Quantum bond vibrations in an acyclic C₁₄H₁₆ skeleton

In a Su–Schrieffer–Heeger model without Coulomb terms, 14 π electrons in all, each of spin ½, move on 14 carbon atoms, bonded along 1–2–3–4–5–6–7–8–9–10, 3–14, 6–12–13, 8–11. The one-electron matrix h has −t on each of the 13 bonds, and each t is the coordinate of its own untruncated oscillator, with the potential (t − 1)²/κ and the quantum ω. In units of an unstrained bond's hopping, κ = 0.6 and ω = 0.1. Enclose the ground energy E, counted from the free oscillators' zero-point energy.

Bounds are rounded outwards (lower ones down, upper ones up), and both terms of a bond's energy are rounded so as to lower it. The tables' gaps come from the printed numbers.

At t = 1, det(x + h) = (x − 1)(x + 1)(x² − x − 1)(x² + x − 1)(x⁸ − 9x⁶ + 23x⁴ − 13x² + 1). The occupied Hückel levels are −2.150, −1.906, −1.618, −1.000, −0.809, −0.618, −0.302, which before rounding give −16.805. A Lewis structure that doubles 1–2, 3–14, 4–5, 6–7, 8–11, 9–10, 12–13, at t = 1.6, gives E ≤ −7·2.6 = −18.2.

At any geometry the electrons' energy is at least −tr|X|, with X = h − μ, and tr|X| ≤ tr(A + XA⁻¹X)/2 for every matrix A > 0. That is quadratic in the t's, so H lies above a set of softened harmonic oscillators. For μ = 0 and a diagonal A, each atom adds −A/2. A bond gains −ct², with c the mean of 1/A on its two atoms, and its ground energy is −c/(1 − κc) + (ω/2)(√(1 − κc) − 1).
A = 2, as in McClelland's bound, gives E ≥ −14·1 − 13(0.7143 + 0.0082) = −23.3925. Better, take A = 1.5 on the five atoms with one bond, 2 on the six atoms with two bonds and 2.4 on the three atoms with three bonds:
three bonds of type 1–2: c = 7/12, 1 − κc = 13/20, energy −0.8975 − 0.0097
two bonds of type 1–3: c = 13/24, 1 − κc = 27/40, energy −0.8025 − 0.009
one bond of type 2–2: c = 1/2, 1 − κc = 7/10, energy −0.7143 − 0.0082
seven bonds of type 2–3: c = 11/24, 1 − κc = 29/40, energy −0.6322 − 0.0075
So E ≥ −(5·1.5 + 6·2 + 3·2.4)/2 − 3·0.9072 − 2·0.8115 − 1·0.7225 − 7·0.6397 = −22.895.

From above, relaxing the bonds to t = 1 + κp, with p the bond order, moves the levels to −2.89, −2.57, −2.21, −1.54, −1.29, −1.02, −0.57, at an elastic cost of 3.743. From the unrounded levels, that determinant gives E ≤ −20.470, and mixing in states with one phonon and one electron–hole pair gives E ≤ −20.500 (20 ms). The unrounded levels' HOMO–LUMO gap goes from 0.604 to 1.149. The tables give upper minus lower bound relative to the upper bound's gain over Hückel, here 3.695. The choice A = |X|, with μ at the Fermi level, makes the inequality exact at one geometry. At the relaxed one its diagonal is 1.47, 1.88, 2.17, 1.75, 1.78, 2.09, 1.65, 2.18, 1.87, 1.47, 1.28, 1.89, 1.44, 1.30. The first two rows are worked above, and each later bound is a separate certificate with a full matrix A.
A | E ≥ | gap
a number | −23.3925 | 78%
by number of bonds | −22.895 | 65%
|X| with every t ≈ 1.39 | −21.218 | 19%
|X| at the relaxed geometry | −20.633 | 3.6%
optimized (10 ms) | −20.631 | 3.5%

At the relaxed geometry the comparison potential touches the true one and is convex, so for classical nuclei that geometry is the global minimum (to 10⁻⁶ in energy). The optimized A leaves frequencies of 0.61, 0.64, 0.67, 0.70, 0.73, 0.74, 0.75, 0.80, 0.81, 0.82, 0.85, 0.86, 0.86 times ω. Against the determinant it loses 0.161, 1.0% of that in the potential's minimum and 99.0% in zero-point energy, while the phonon admixture gains 0.030. Uncertified:
bonds | Hückel p | relaxed t | mean t in the lower bound
1–2, 9–10 | 0.91 | 1.56 | 1.56
2–3, 8–9 | 0.40 | 1.20 | 1.20
3–4 | 0.44 | 1.23 | 1.23
3–14 | 0.79 | 1.52 | 1.51
4–5 | 0.79 | 1.51 | 1.50
5–6, 7–8 | 0.47 | 1.24 | 1.25
6–7 | 0.70 | 1.47 | 1.46
6–12 | 0.43 | 1.22 | 1.22
8–11 | 0.78 | 1.51 | 1.50
12–13 | 0.90 | 1.56 | 1.55

one change | range of relaxed t | E ≥, relaxed A | E ≥, optimized A | E ≤ | gap
ω = 0.03 | as above | −20.520 | −20.519 | −20.479 | 1.1%
ω = 0.3 | as above | −20.957 | −20.942 | −20.552 | 10%
ω = 0.5 | as above | −21.281 | −21.243 | −20.598 | 17%
ω = 1 | as above | −22.091 | −21.956 | −20.692 | 33%
κ = 0.1 | 1.04 to 1.09 | −17.440 | −17.440 | −17.411 | 4.8%
κ = 0.2 | 1.08 to 1.18 | −18.075 | −18.075 | −18.021 | 4.4%
κ = 0.3 | 1.11 to 1.28 | −18.712 | −18.711 | −18.635 | 4.2%
κ = 1.2 | 1.34 to 2.15 | −24.529 | −24.527 | −24.321 | 2.7%
κ = 1.5 | 1.40 to 2.44 | −26.504 | −26.502 | −26.271 | 2.4%